The dipole moment μ_z of the cyano radical from energy bounds alone

The cyano radical, CN, has a bond of 1.16 Å, with z pointing from C to N. Ĥ is the Coulomb Hamiltonian of 9 electrons (4 more are frozen) in 8 orbitals: 3σ² 4σ² 1π⁴ 5σ¹ of Hartree–Fock (ROHF) in cc-pVTZ, and the 3 virtual combinations closest to the STO-3G space. Its rounded integrals define a finite-basis problem, not the continuum one. Energies are in mEh, with totals counted from E(ROHF) = −92.219 Eh. The spin-averaged Fock levels are 3σ −1252 (58% on N), 4σ −625 (89% on N), 1π −515 (54% on N), 5σ −340 (93% on C), 2π 275 (54% on C) and 6σ 1069 (54% on C). Percentages are uncertified weights of orbitals on atoms and, below, of vectors in excitations i → a of the ROHF determinant (only the largest are listed).

ψ is the lowest of 616 ²A₁ states (in C₂v), and A is the dipole moment μ_z, Σqz over all charges q, about the centre of nuclear charge (in D). Operators are projected on these states. Enclose ⟨A⟩ in ψ from the concavity of the lowest energy of Ĥ + λA, using a sharp floor under the second level and these trial states, found anew at each λ in fixed orbitals: Ritz vectors in the Hartree–Fock determinant's Krylov spaces. Bounds are rounded outwards. Widths are taken from the printed bounds; other table entries, intermediate steps and diagnostics use unrounded values.

As exceptions, the worked example's bounds on ⟨A⟩, its δ, each λ* and ratios quoted in the text come from the printed numbers. The Ritz bound U is rounded up, and Temple's L down.

Shell by shell, ROHF gives 0.860 (frozen electrons) − 2×0.408 (3σ) − 2×3.209 (4σ) − 4×0.100 (1π) + 4.507 (5σ) ≈ −2.27. A's spectrum lies between A₋ = −19.3 and A₊ = 25.9. With ψ as a trial state, the lowest ²A₁ level of Ĥ + λ(A + 2.3) obeys E₀(λ) ≤ E₀(0) + λ(⟨A⟩ + 2.3). So ⟨A⟩ is enclosed by a Ritz bound U ≥ E₀(0) and Temple's L = E − σ²/(β − E) ≤ E₀(±λ), where E and σ are a trial state's mean energy and spread. β is the second level (at λ = 0, 77% 4σ → 5σ) rounded down, and is proved by an untimed Cholesky factorization after lifting the lowest state. λ is in mEh per D.

Krylov 8 (8 functions) has U = −140.92. At λ = 10, L = −138.924 − 22.355²/(37 + 138.924) ≈ −141.77, so ⟨A⟩ ≥ −2.3 + (−141.77 + 140.92)/10 ≈ −2.4. At λ = −10, L = −149.824 − 40.432²/(−40 + 149.824) ≈ −164.71, so ⟨A⟩ ≤ −2.3 + (−140.92 + 164.71)/10 ≈ 0.1.
λ | E | σ | β | L | ⟨A⟩
−50 | −306.38 | 173 | −163 | −514.46 | ≤ 5.2
−20 | −167.51 | 65.5 | −77 | −214.97 | ≤ 1.5
−10 | −149.82 | 40.4 | −40 | −164.71 | ≤ 0.1
−5 | −144.42 | 32.5 | −21 | −152.96 | ≤ 0.2
−2 | −142.11 | 29.0 | −9 | −148.42 | ≤ 1.5
0 | −140.92 | 27.1 | −1 | −146.18 | –
2 | −140.01 | 25.6 | 7 | −144.48 | ≥ −4.1
5 | −139.13 | 23.9 | 19 | −142.76 | ≥ −2.7
10 | −138.92 | 22.4 | 37 | −141.77 | ≥ −2.4
20 | −142.90 | 22.2 | 72 | −145.21 | ≥ −2.6
50 | −186.42 | 25.5 | 145 | −188.38 | ≥ −3.3

Summed over excited states, the uncertified curvature −E₀″(0) is χ = 2×1.57²/141 (77% 4σ → 5σ) + 2×2.86²/665 (51% 1π → 2π) + 2×1.62²/681 (64% 1π² → 2π²) + 2×1.46²/1121 (30% 4σ 1π² → 5σ 2π²) + … ≈ 0.0830. If the uncertainty δ = U − L(0) = 5.26 and χ stayed constant, ±λ would give a width of 2δ/λ + χλ, which is least, 1.9, at λ* = √(10.52/0.0830) ≈ 11. Of the actual 2.5, rounding aside, about 59% comes from the errors of L, 34% from curvature and the rest from the error of U. Upper bounds E cannot replace L: doing so at λ = ±2 would claim [−1.843, −1.707], and miss the true −1.666.

For each trial space, trying round λ in a range set by λ*, the excitation gap and A's spread, and with the width in units of 0.603, the distance from ROHF's −2.269 to the uncertified true −1.666:
trial | dimension | ms each | δ | λ* | best λ tried | lower | upper | width
ROHF | 1 | <0.1 | no bound, as E > β | – | – | – | – | –
Krylov 2 | 2 | 0.6 | 500 | 110 | 50, −20 | −10 | A₊ | 60
Krylov 4 | 4 | 1 | 63 | 39 | 50, −20 | −5 | 6 | 18
Krylov 6 | 6 | 1 | 19 | 21 | 20, −10 | −2.9 | 2.3 | 8.6
Krylov 8 | 8 | 2 | 5.3 | 11 | ±10 | −2.4 | 0.1 | 4.1
Krylov 12 | 12 | 3 | 1.0 | 4.9 | ±5 | −1.97 | −1.01 | 1.6
Krylov 16 | 16 | 4 | 0.11 | 1.6 | ±2 | −1.80 | −1.51 | 0.48

From Krylov 8 to Krylov 16, δ shrinks 48-fold and the width 8.6-fold. The ROHF value, −2.269, is first excluded by Krylov 12, and Krylov 16 proves that correlation in this space raises ⟨A⟩ by 0.46 to 0.76 D. ⟨A⟩ is negative, as Krylov 12 is the first to prove, so that the N end is the negative one. Of the uncertified shift, 0.603, changes of occupation (chiefly 4σ −0.051, 1π −0.149, 5σ +0.033, 2π +0.160 and 6σ +0.018) supply 0.425. The other 0.178 is off-diagonal, A_pq times the density matrix, with its largest terms from 4σ–5σ (2×2.04×0.112 ≈ 0.46), 1π–2π (4×2.73×(−0.0132) ≈ −0.14) and 5σ–6σ (2×1.56×(−0.0247) ≈ −0.077).

Varying C–N, with new orbitals but λ kept near its best value above, Krylov 16 gives:
C–N | ROHF value | β − U | δ | λ | lower | upper
1.00 Å | −2.32 | 132 | 0.067 | ±2 | −2.05 | −1.85
1.16 Å | −2.27 | 141 | 0.11 | ±2 | −1.80 | −1.51
1.40 Å | −1.79 | 137 | 0.047 | ±1 | −1.43 | −1.22
1.60 Å | −1.47 | 113 | 0.40 | ±2 | −1.62 | −0.96
1.90 Å | −2.56 | 73 | 0.63 | ±2 | −1.54 | −0.61

So ⟨A⟩ rises at each step up to 1.40 Å.